Contact forces on a line: energy bounds for AAB, AAAB, AAAAB and AAAAAB with masses 1 : 1

Particles on a continuous line, at zero total momentum, have H = Σpᵢ²/2mᵢ − Σgᵢⱼ δ(xᵢ − xⱼ), with ħ = 1, masses m_A = 1 and m_B = 1, and couplings g_AA = 1 and g_AB = 2. Like particles are bosons. Bound the bottom E of the spectrum of AAB, AAAB, AAAAB and AAAAAB, and test its stability.

Bounds given as decimals are rounded outwards (lower ones down, upper ones up), and decimal values of ε down. Percentages come from the printed numbers.

Pairs. If the kinetic energy is shared out as Σaᵢⱼpᵢⱼ², with pᵢⱼ conjugate to xᵢ − xⱼ, each attractive pair contributes at least −g²/4a. With μ the reduced mass, the naive a = 1/[2μ(N − 1)], for N particles, drops the pairs' overall motion, and Hall and Post's a = (mᵢ + mⱼ)/(2μΣm) does not. Their optimized version also mixes spectators' momenta into each pᵢⱼ (particles are numbered alphabetically). Percentages are gaps to the best upper bound, relative to its size.
For AAB, the attractive pairs AA and AB get a = (1/2, 1/2) and E ≥ −1/2 + 2 × (−2) = −9/2 (57%), or a = (2/3, 2/3) and E ≥ −3/8 + 2 × (−3/2) = −27/8 (18%). With p₁₂ = (p₁ − p₂)/2 and p₁₃ = (p₁ − p₃)/2 − (1/9)p₂, the shares can be a = (0.4192, 0.7776), rounded down, and E ≥ −3.169 (11%).
For AAAB, the attractive pairs AA and AB get a = (1/3, 1/3) and E ≥ 3 × (−3/4) + 3 × (−3) = −45/4 (93%), or a = (1/2, 1/2) and E ≥ 3 × (−1/2) + 3 × (−2) = −15/2 (29%). With p₁₂ = (p₁ − p₂)/2 and p₁₄ = (p₁ − p₄)/2 − (1/9)(p₂ + p₃), the shares can be a = (0.3515, 0.6328), rounded down, and E ≥ −6.875 (18%).
For AAAAB, the attractive pairs AA and AB get a = (1/4, 1/4) and E ≥ 6 × (−1) + 4 × (−4) = −22 (117%), or a = (2/5, 2/5) and E ≥ 6 × (−5/8) + 4 × (−5/2) = −55/4 (35%). With p₁₂ = (p₁ − p₂)/2 and p₁₅ = (p₁ − p₅)/2 − (1/9)(p₂ + p₃ + p₄), the shares can be a = (0.3011, 0.5325), rounded down, and E ≥ −12.50 (23%).
For AAAAAB, the attractive pairs AA and AB get a = (1/5, 1/5) and E ≥ 10 × (−5/4) + 5 × (−5) = −75/2 (133%), or a = (1/3, 1/3) and E ≥ 10 × (−3/4) + 5 × (−3) = −45/2 (40%). With p₁₂ = (p₁ − p₂)/2 and p₁₆ = (p₁ − p₆)/2 − (3/26)(p₂ + p₃ + p₄ + p₅), the shares can be a = (0.2589, 0.4655), rounded down, and E ≥ −20.40 (27%).

Orderings. Cut space into the orderings of the particles, and split each contact's g into shares y and y′ for the two orderings that meet there. In one ordering, give the particles numbers u that step up by y from left to right. Completing the squares |∂ᵢΨ + 2mᵢuᵢΨ|², with Σmu shifted to 0, absorbs those shares and leaves the energy ε = −2[Σmu² − (Σmu)²/Σm], so E ≥ min ε. One choice is y = g/2. Another is Barta's, 2mᵢuᵢ = −∂ᵢ ln ψ for ψ = exp(−Σκᵢⱼ|xᵢ − xⱼ|) with κ = μg, and then ε is ψ's local energy. Mirror images are counted together.
For AAB, κ = 1/2 (AA) and 1 (AB).
ordering | ε for y = g/2 | 2mu from ψ | its ε
AAB | −7/3 | −3/2, −1/2, 2 | −13/4
ABA | −4 | −3/2, 0, 3/2 | −9/4
Halving is limited by ABA, where u = (0, 1, 2) and E ≥ −2[5 − 3²/3] = −4 (40%). Barta's choice is limited by AAB, and gives E ≥ −13/4 (14%).
For AAAB, κ = 1/2 (AA) and 1 (AB).
ordering | ε for y = g/2 | 2mu from ψ | its ε
AAAB | −35/8 | −2, −1, 0, 3 | −7
AABA | −59/8 | −2, −1, 1, 2 | −5
Halving is limited by AABA, where u = (0, 1/2, 3/2, 5/2) and E ≥ −2[35/4 − (9/2)²/4] = −59/8 (27%). Barta's choice is limited by AAAB, and gives E ≥ −7 (20%).
For AAAAB, κ = 1/2 (AA) and 1 (AB).
ordering | ε for y = g/2 | 2mu from ψ | its ε
AAAAB | −37/5 | −5/2, −3/2, −1/2, 1/2, 4 | −25/2
AAABA | −58/5 | −5/2, −3/2, −1/2, 2, 5/2 | −19/2
AABAA | −13 | −5/2, −3/2, 0, 3/2, 5/2 | −17/2
Halving is limited by AABAA, where u = (0, 1/2, 3/2, 5/2, 3) and E ≥ −2[71/4 − (15/2)²/5] = −13 (28%). Barta's choice is limited by AAAAB, and gives E ≥ −25/2 (23%).
For AAAAAB, κ = 1/2 (AA) and 1 (AB).
ordering | ε for y = g/2 | 2mu from ψ | its ε
AAAAAB | −35/3 | −3, −2, −1, 0, 1, 5 | −20
AAAABA | −17 | −3, −2, −1, 0, 3, 3 | −16
AAABAA | −59/3 | −3, −2, −1, 1, 2, 3 | −14
Halving is limited by AAABAA, where u = (0, 1/2, 1, 2, 3, 7/2) and E ≥ −2[53/2 − 10²/6] = −59/3 (22%). Barta's choice is limited by AAAAAB, and gives E ≥ −20 (24%).

Best shares. Maximizing min ε, with y + y′ ≥ g at each contact, is a convex problem, whose solution is rounded here. The last column compares its multipliers with the orderings' probabilities in the best one-term trial state, each rounded so that they add up to 1. For AAB:
ordering | y | ε | probability
AAB | 0.5, 1.153 | −2.875 | 0.644 / 0.627
ABA | 0.847, 0.847 | −2.870 | 0.356 / 0.373
So E ≥ −2.875, and with six decimals in y, E ≥ −2.873 (0.42%, 0.05 s).
For AAAB:
ordering | y | ε | probability
AAAB | 0.5, 0.5, 1.3 | −5.860 | 0.460 / 0.429
AABA | 0.5, 1, 0.7 | −5.860 | 0.540 / 0.571
So E ≥ −5.860 (0.51%, 0.02 s).
For AAAAB:
ordering | y | ε | probability
AAAAB | 0.5, 0.5, 0.5, 1.445 | −10.21 | 0.349 / 0.312
AAABA | 0.5, 0.5, 1.148, 0.555 | −10.21 | 0.427 / 0.444
AABAA | 0.5, 0.852, 0.852, 0.5 | −10.22 | 0.224 / 0.244
So E ≥ −10.22, and with six decimals in y, E ≥ −10.210 (0.50%, 0.02 s).
For AAAAAB:
ordering | y | ε | probability
AAAAAB | 0.5, 0.5, 0.5, 0.5, 1.589 | −16.18 | 0.275 / 0.246
AAAABA | 0.5, 0.5, 0.5, 1.294, 0.411 | −16.17 | 0.348 / 0.356
AAABAA | 0.5, 0.5, 1, 0.706, 0.5 | −16.18 | 0.377 / 0.398
So E ≥ −16.18, and with six decimals in y, E ≥ −16.170 (0.46%, 0.02 s).

Upper bounds. The state exp(−Σ c × gap between neighbours) is continuous if each rate c depends only on the two groups that the gap separates, and an ordering then has weight Π1/c, as does its mirror image.
For AAB, ψ has c = 3/2 (A|AB) and 2 (B|AA), and the weighted mean of its ε gives E ≤ −57/20. Rates (1.6, 1.9) give −2.854, and a sum of six such terms gives −2.861 (0.2 s).
For AAAB, ψ has c = 2 (A|AAB), 3 (B|AAA) and 3 (AA|AB), and the weighted mean of its ε gives E ≤ −29/5. Rates (2.1, 2.8, 3) give −5.824, and a sum of six such terms gives −5.830 (1.6 s).
For AAAAB, ψ has c = 5/2 (A|AAAB), 4 (B|AAAA), 4 (AA|AAB) and 9/2 (AB|AAA), and the weighted mean of its ε gives E ≤ −101/10. Rates (2.6, 3.7, 4.1, 4.5) give −10.150, and a sum of six such terms gives −10.159 (1.2 s).
For AAAAAB, ψ has c = 3 (A|AAAAB), 5 (B|AAAAA), 5 (AA|AAAB), 6 (AB|AAAA) and 6 (AAA|AAB), and the weighted mean of its ε gives E ≤ −16. Rates (3.1, 4.5, 5.2, 5.8, 6.1) give −16.079, and a sum of six such terms gives −16.096 (2.2 s).

Result. The same method bounds the fragments, whose energies are the break-up thresholds. For AAB, −2.873 ≤ E ≤ −2.861. The thresholds obey E(AB) ≥ −1 and E(AA) ≥ −1/4, so AAB is stable by at least 1.8. For AAAB, −5.860 ≤ E ≤ −5.830. The thresholds obey E(AAB) ≥ −2.873, E(AB) + E(AA) ≥ −1.250 and E(AAA) ≥ −1.000, so AAAB is stable by at least 2.9. For AAAAB, −10.210 ≤ E ≤ −10.159. The thresholds obey E(AAAB) ≥ −5.860, E(AAB) + E(AA) ≥ −3.123, E(AAAA) ≥ −2.500 and E(AAA) + E(AB) ≥ −2.000, so AAAAB is stable by at least 4.2. For AAAAAB, −16.170 ≤ E ≤ −16.096. The thresholds obey E(AAAAB) ≥ −10.210, E(AAAB) + E(AA) ≥ −6.110, E(AAAAA) ≥ −5.000 and E(AAB) + E(AAA) ≥ −3.873, and the rest are no lower than the last, so AAAAAB is stable by at least 5.8.